The low levels of HeH₃⁴⁺ as a fork

Nucleus 1 (charge 1) is at (0,0,0); nuclei 2,3 (charge 1) are at height z = 1.8, 0.75 from the z axis, at azimuths 0° and 180°; nucleus 4 (charge 2) is at (0,0,−1.5). They are held fixed. An electron in ℝ³, at distances r₁, …, r₄ from them, has H = −½Δ − 1/r₁ − 1/r₂ − 1/r₃ − 2/r₄ in atomic units. Which levels lie below −1.53125, and in what order?

Bounds are rounded outwards (lower ones down, upper ones up). Gaps come from the printed bounds.

The point group C₂v makes the sites within {2,3} equivalent. Its 4 symmetry sectors are named here by a function that belongs to each, about the centroid, (s) being the invariant one. The second level of (s) is called 2(s). One s orbital on each of the 4 sites spans 3×(s) and (x), and the 12 p orbitals span 4×(s), 4×(x), 3×(y) and (xy).

The table gives the distances Rᵢⱼ and, from their unrounded values, the potential of the other charges Zⱼ and ⟨H⟩ (rounded up) in each nucleus's own 1s orbital.
site | to 1 | to 2 | to 3 | to 4 | Σ Zⱼ/Rᵢⱼ | 1s energy
1 | 0 | 1.95 | 1.95 | 1.5 | 2.36 | −2.63
2 | 1.95 | 0 | 1.5 | 3.38 | 1.77 | −2.15
4 | 1.5 | 3.38 | 3.38 | 0 | 1.26 | −3.25

By Birman–Schwinger, the levels below −(1.75)²/2 are as many as the eigenvalues above 1.75 of Σ ZᵢPᵢₙ/n, where Zᵢ is site i's charge and Pᵢₙ projects on its shell n of Sturmians (hydrogen orbitals with exponent 1.75) in the inner product of −½Δ + 1.53125. Past shell N, replacing 1/n by 0 can only lower that count, and by 1/(N+1) only raise it. The larger count is finite once 5/(N+1) < 1.75, from N = 2 on. Interval arithmetic gives these numbers of levels in each sector, and of states in all:
N | (s) | (x) | (y) | others | states | time
2 | 2–8 | 0–4 | 0–3 | 0–1 | 2–16 | 40 ms
3 | 2–4 | 0–2 | 0–1 | 0 | 2–7 | 30 ms
4 | 2–3 | 1–2 | 1 | 0 | 4–6 | 50 ms
6 | 3 | 1 | 1 | 0 | 5 | 80 ms
So exactly 5 states, not counting spin, lie below −1.53125.

Moving the exponent from 1.75 until a count changes encloses each level E.
level | N=4 (0.2 s) | N=8 (0.5 s) | N=13 (6.4 s) | functions | last gap/(−E)
1(s) | [−3.66, −2.92] | [−3.39, −3.25] | [−3.346, −3.306] | 959 | 1%
2(s) | [−2.66, −2.29] | [−2.571, −2.526] | [−2.559, −2.546] | 959 | 0.5%
3(s) | [−2.13, −1.49] | [−1.978, −1.910] | [−1.960, −1.942] | 959 | 0.9%
1(x) | [−1.84, −1.60] | [−1.756, −1.736] | [−1.7505, −1.7464] | 861 | 0.2%
1(y) | [−1.68, −1.53] | [−1.6445, −1.6367] | [−1.6429, −1.6417] | 770 | 0.07%
Of 7 pairs of levels in different sectors, these columns order 4, 7 and 7. N = 13 proves 1(s) < 2(s) < 3(s) < 1(x) < 1(y).

The first excitation, to 2(s), costs between 0.747 and 0.800.

With all lengths times 0.5, N = 13 gives 1(s) in [−4.7763, −4.7680], 2(s) in [−3.4596, −3.4500], 3(s) in [−1.9130, −1.9108], 1(x) in [−2.3247, −2.3234] and 1(y) in [−2.22120, −2.22078]. So on the way 3(s) crosses 1(x) and 3(s) crosses 1(y).